Cluster expansion of a lattice gas on the breathing square lattice: how to share the energy among clusters

The infinite breathing square lattice has sites (0,0), (3,0), (0,3), (3,3), repeated with periods (7,0) and (0,7), with metric R² = x² + y². Each site has an occupation n = 0 or 1, and H = Σ V nᵢnⱼ + Σ W nᵢnⱼnₖ − Σ μ nᵢ, counting each pair once, with couplings labelled by symmetry class. W acts on every image of the right triangle (0,0), (3,0), (0,3) (1 per site).

class | R² | example | pairs per site
1 | 9 | (0,0) to (3,0) | 1
2 | 16 | (−4,0) to (0,0) | 1
3 | 18 | (0,0) to (3,3) | 1/2

Bound the ground-state energy per site, E₀, for (V₁, V₂, V₃, W, μ) = (8, −1, 7, −1, 17), (5, 1, 2, −1, 1) and (6, 4, 3, 1, 20).

With spatial averages θ = ⟨n⟩, P = ⟨nᵢnⱼ⟩ and T = ⟨nᵢnⱼnₖ⟩, the energy per site is E = V₁P₁ + V₂P₂ + (1/2)V₃P₃ + WT − μθ. If a cluster's energy ε averages to E over its symmetry images, then E₀ ≥ min ε. Equal shares divide each coefficient by the number of such terms in the cluster. Optimized shares, from a linear program, move weight between terms that are congruent under the lattice's symmetries. Consistent marginals also allow differences of congruent products that are not in H, which average to zero too. Every bound is checked exactly on all states. The clusters need not be nested, and a site's letter also stands for its value.

sites | cluster | terms in θ, P₁, P₂, P₃, T | states up to symmetry
5 | a (0,−4), b (−4,0), c (0,0), d (3,0), e (0,3) | 5, 2, 2, 1, 1 | 20
8 | a (−7,0), b (−4,0), c (0,0), d (3,0), e (−7,3), f (−4,3), g (0,3), k (3,3) | 8, 8, 2, 4, 8 | 76
9 | a (−4,−4), b (0,−4), c (3,−4), d (−4,0), e (0,0), f (3,0), g (−4,3), k (0,3), l (3,3) | 9, 6, 6, 2, 4 | 288
12 | a (−4,−4), b (0,−4), c (−7,0), d (−4,0), e (0,0), f (3,0), g (−7,3), k (−4,3), l (0,3), m (3,3), o (−4,7), p (0,7) | 12, 8, 8, 4, 8 | 1072

The 5-site cluster can be checked by hand. The table below lists its states up to symmetry, with their sums of the terms in θ, P₁, P₂, P₃, T, and their energies.
For (8, −1, 7, −1, 17), equal shares for (θ, P₁, P₂, P₃, T) are (−17/5, 4, −1/2, 7/2, −1), which gives ε₁ ≥ −56/5. Adding −(73/30)(d + e) − (29/15)c + (17/5)(a + b), which averages to 0, gives ε₁′ ≥ −49/6.
For (5, 1, 2, −1, 1), equal shares are (−1/5, 5/2, 1/2, 1, −1), which gives ε₂ ≥ −3/5. Adding −(2/15)(d + e) − (2/15)c + (1/5)(a + b), which averages to 0, gives ε₂′ ≥ −1/3.
For (6, 4, 3, 1, 20), equal shares are (−4, 3, 2, 3/2, 1), which gives ε₃ ≥ −29/2. Adding (1/2)(d + e) − 5c + 2(a + b), which averages to 0, gives ε₃′ ≥ −19/2.

abcde | sums of its terms | 10ε₁ | 6ε₁′ | 10ε₂ | 6ε₂′ | 2ε₃ | 2ε₃′
00000 | 0, 0, 0, 0, 0 | 0 | 0 | 0 | 0 | 0 | 0
00001 | 1, 0, 0, 0, 0 | −34 | −35 | −2 | −2 | −8 | −7
00011 | 2, 0, 0, 1, 0 | −33 | −49 | 6 | 2 | −13 | −11
00100 | 1, 0, 0, 0, 0 | −34 | −32 | −2 | −2 | −8 | −18
00101 | 2, 1, 0, 0, 0 | −28 | −43 | 21 | 11 | −10 | −19
00111 | 3, 2, 0, 1, 1 | 3 | −39 | 44 | 24 | −7 | −15
01000 | 1, 0, 0, 0, 0 | −34 | 0 | −2 | 0 | −8 | −4
01001 | 2, 0, 0, 0, 0 | −68 | −35 | −4 | −2 | −16 | −11
01010 | 2, 0, 0, 0, 0 | −68 | −35 | −4 | −2 | −16 | −11
01011 | 3, 0, 0, 1, 0 | −67 | −49 | 4 | 2 | −21 | −15
01100 | 2, 0, 1, 0, 0 | −73 | −35 | 1 | 1 | −12 | −18
01101 | 3, 1, 1, 0, 0 | −67 | −46 | 24 | 14 | −14 | −19
01110 | 3, 1, 1, 0, 0 | −67 | −46 | 24 | 14 | −14 | −19
01111 | 4, 2, 1, 1, 1 | −36 | −42 | 47 | 27 | −11 | −15
11000 | 2, 0, 0, 0, 0 | −68 | 0 | −4 | 0 | −16 | −8
11001 | 3, 0, 0, 0, 0 | −102 | −35 | −6 | −2 | −24 | −15
11011 | 4, 0, 0, 1, 0 | −101 | −49 | 2 | 2 | −29 | −19
11100 | 3, 0, 2, 0, 0 | −112 | −38 | 4 | 4 | −16 | −18
11101 | 4, 1, 2, 0, 0 | −106 | −49 | 27 | 17 | −18 | −19
11111 | 5, 2, 2, 1, 1 | −75 | −45 | 50 | 30 | −15 | −15

For (8, −1, 7, −1, 17), take vacancies only at (−4,−4), (0,−4), (−4,0), (0,0), with periods (14,0), (0,14) (16-site cell). Its moments (θ, P₁, P₂, P₃, T) are (3/4, 1/2, 3/4, 1/2, 1/4), so E₀ ≤ −8. The table gives a lowest state of each cluster under equal shares, and its lower bounds. Gaps, in brackets, are relative to the ordering energy (a uniformly random configuration’s energy minus this one’s), −6 + 8 = 2. Consistent marginals gain nothing over optimized shares on these clusters.

sites | lowest state | equal | optimized
5 | 11100 | −56/5 (160%) | −49/6 (8.3%)
8 | 01101111 | −33/4 (13%) | −8
9 | 111110110 | −181/18 (103%) | −8
12 | 110110011011 | −31/3 (117%) | −8

So E₀ = −8. On 5 sites equal shares pick 11100, which, averaged over the cluster's symmetries, gives ⟨a⟩ = 1 but ⟨d⟩ = 0, although these are congruent.

For (5, 1, 2, −1, 1), take particles only where x + y ≡ 0 mod 7 (4-site cell). Its moments are (1/4, 0, 0, 0, 0), so E₀ ≤ −1/4. Gaps, in brackets, are relative to the ordering energy, 9/8 + 1/4 = 11/8. Consistent marginals gain nothing over optimized shares on these clusters. An entry “same” repeats the bound to its left.

sites | lowest state | equal | optimized
5 | 11001 | −3/5 (25%) | −1/3 (6.1%)
8 | 00000101 | −1/4 | same
9 | 101000101 | −4/9 (14%) | −1/4
12 | 010000010101 | −1/3 (6.1%) | −1/4

So E₀ = −1/4.

For (6, 4, 3, 1, 20), take particles only where x + y ≡ 0, 6 mod 7 (4-site cell). Its moments are (1/2, 0, 0, 1/2, 0), so E₀ ≤ −37/4. Gaps, in brackets, are relative to the ordering energy, −7 + 37/4 = 9/4. Consistent marginals gain nothing over optimized shares on these clusters.

sites | lowest state | equal | optimized
5 | 11011 | −29/2 (233%) | −19/2 (11%)
8 | 10111101 | −11 (78%) | −37/4
9 | 111100111 | −95/9 (58%) | −37/4
12 | 111001100111 | −65/6 (70%) | −37/4

So E₀ = −37/4. On 5 sites equal shares pick 11011, which gives ⟨c⟩ = 0 but ⟨d⟩ = 1.

The linear programs for the two largest clusters took 0.1 s on 9 sites and 0.4 s on 12 sites.